Exact dimer ground states of the spin-(1, 1, ½, ½) orthogonal-dimer chain

Each cell n ∈ ℤ has spins aₙ, bₙ, cₙ and dₙ of lengths 1, 1, ½ and ½ (ħ = 1), in that order. With Tₙ = aₙ + bₙ and Uₙ = cₙ + dₙ,

H = D + λV, D = Σₙ [0.5 Tₙ² + 0.5 Uₙ²], V = Σₙ [dₙ·Tₙ₊₁ + cₙ·Tₙ].

Singlets on these dimers have energy 0. Bracket the range −λ₋ ≤ λ ≤ λ₊ in which no state is lower.

Bounds are rounded outwards (lower ones down, upper ones up), but values after ≈ are rounded to the nearest. Percentages come from the printed bounds.

If C is a spin, or a sum of spins, outside a dimer of total spin T, and has length at most ℓ, then −r T²/2 ≤ C·T ≤ ℓ T²/2, with r = 1 for ℓ = ½ and ℓ + 1 otherwise, the triplet being the worst case. H ≥ 0 as long as each dimer's term in D pays for its terms in λV.

For λ > 0, the terms of V, grouped by dimer, obey (dₙ₋₁ + cₙ)·Tₙ ≥ −2 Tₙ²/2, so λ₊ ≥ 1/2. H is also the sum of the translates of

0.5 T₂² + 0.25 U₁² + 0.25 U₂² + λ[d₁·T₂ + c₂·T₂],

which on c₁…d₂ first turns negative at |λ| = 0.8571 for total spin 0, 0.8052 for 1, 1.1926 for 2 and 3.8284 for 3 (and no sooner for any other), so λ₊ ≥ 0.805.

Any state with ⟨λV⟩ < 0 wins once |λ| > ⟨D⟩/|⟨V⟩|. Trial states that gained little or nothing are left out. As a product state that repeats every cell, couple b₁ with c₁ to total spin ½, pointing down, so that ⟨b₁·c₁⟩ = −1, ⟨bᶻ₁⟩ = −2/3 and ⟨cᶻ₁⟩ = 1/6; likewise a₂ with d₁, pointing up. Per cell this has ⟨D⟩ = 41/18 and ⟨V⟩ = −16/9, so λ₊ ≤ 41/32 ≈ 1.2813. The best state of a finite run, with singlets elsewhere, gives λ₊ ≤ 1.0307 on c₁…d₂ (total spin 1) and 0.9143 on c₁…d₃ (0). Matrix-product states of bond dimension χ give λ₊ ≤ 1.5414/1.8793 ≤ 0.8202 (χ = 8) and 1.5123/1.8461 ≤ 0.8192 (χ = 16). Sharing each term among its copies in a cluster, equally or optimally, gives these lower bounds on λ₊:

best cluster tried of each length | equal shares | optimized | short of 0.8192 by | time
c₁…c₂ | 0.738 | 0.738 | 9.9% | 0.02 s
c₁…d₂ | 0.805 | 0.805 | 1.7% | 0.04 s
b₁…d₂ | 0.805 | 0.805 | 1.7% | 0.04 s
b₁…a₃ | 0.805 | 0.805 | 1.7% | 0.09 s
c₁…c₃ | 0.738 | 0.8130 | 0.76% | 0.7 s
c₁…d₃ | 0.801 | 0.8132 | 0.73% | 3 s

So 0.8132 ≤ λ₊ ≤ 0.8192. The lower bound comes from the row c₁…d₃, and the upper from the state with χ = 16, by separate certificates that are not printed.

For λ < 0, the terms of −V, grouped by dimer, obey −(dₙ₋₁ + cₙ)·Tₙ ≥ −Tₙ²/2, so λ₋ ≥ 1. H is also the sum of the translates of

0.5 T₂² + 0.25 U₁² + 0.25 U₂² + λ[d₁·T₂ + c₂·T₂],

which on c₁…d₂ first turns negative at |λ| = 1.3000 for total spin 1, 1.6116 for 2, 1.8284 for 3 and 2.0000 for 4 (and no sooner for any other), so λ₋ ≥ 1.3.

As a product state that repeats every two cells, couple a₁ with b₁ to a singlet, so that ⟨a₁·b₁⟩ = −2; couple d₁ + a₂ (spin 3/2) with c₁ to total spin 1, pointing up, so that ⟨c₁·d₁⟩ = −5/12, ⟨c₁·a₂⟩ = −5/6, ⟨dᶻ₁⟩ = 5/12, ⟨aᶻ₂⟩ = 5/6 and ⟨cᶻ₁⟩ = −1/4; couple b₂ + c₂ (spin 3/2) with d₂ to total spin 1, pointing up, so that ⟨b₂·d₂⟩ = −5/6, ⟨c₂·d₂⟩ = −5/12, ⟨bᶻ₂⟩ = 5/6, ⟨cᶻ₂⟩ = 5/12 and ⟨dᶻ₂⟩ = −1/4. Per cell this has ⟨D⟩ = 121/72 and ⟨V⟩ = 61/72, so λ₋ ≤ 121/61 ≈ 1.9836. Finite runs give λ₋ ≤ 1.5235 on c₁…d₂ (total spin 1) and 1.4129 on c₁…d₃ (0). Matrix-product states give λ₋ ≤ 1.31731/0.95297 ≤ 1.3824 (χ = 4), 1.27623/0.93932 ≤ 1.3587 (χ = 8), 1.27192/0.93963 ≤ 1.3537 (χ = 16) and 1.27011/0.93925 ≤ 1.3523 (χ = 32). Clusters give these lower bounds on λ₋:

best cluster tried of each length | equal shares | optimized | short of 1.3523 by | time
c₁…c₂ | 1.252 | 1.252 | 7.4% | 0.02 s
c₁…d₂ | 1.300 | 1.300 | 3.9% | 0.04 s
b₁…d₂ | 1.300 | 1.300 | 3.9% | 0.04 s
b₁…a₃ | 1.300 | 1.300 | 3.9% | 0.1 s
c₁…c₃ | 1.252 | 1.313 | 2.9% | 0.7 s
c₁…d₃ | 1.299 | 1.313 | 2.9% | 3 s

So 1.313 ≤ λ₋ ≤ 1.3523. The lower bound comes from the row c₁…c₃, and the upper from the state with χ = 32, by separate certificates that are not printed.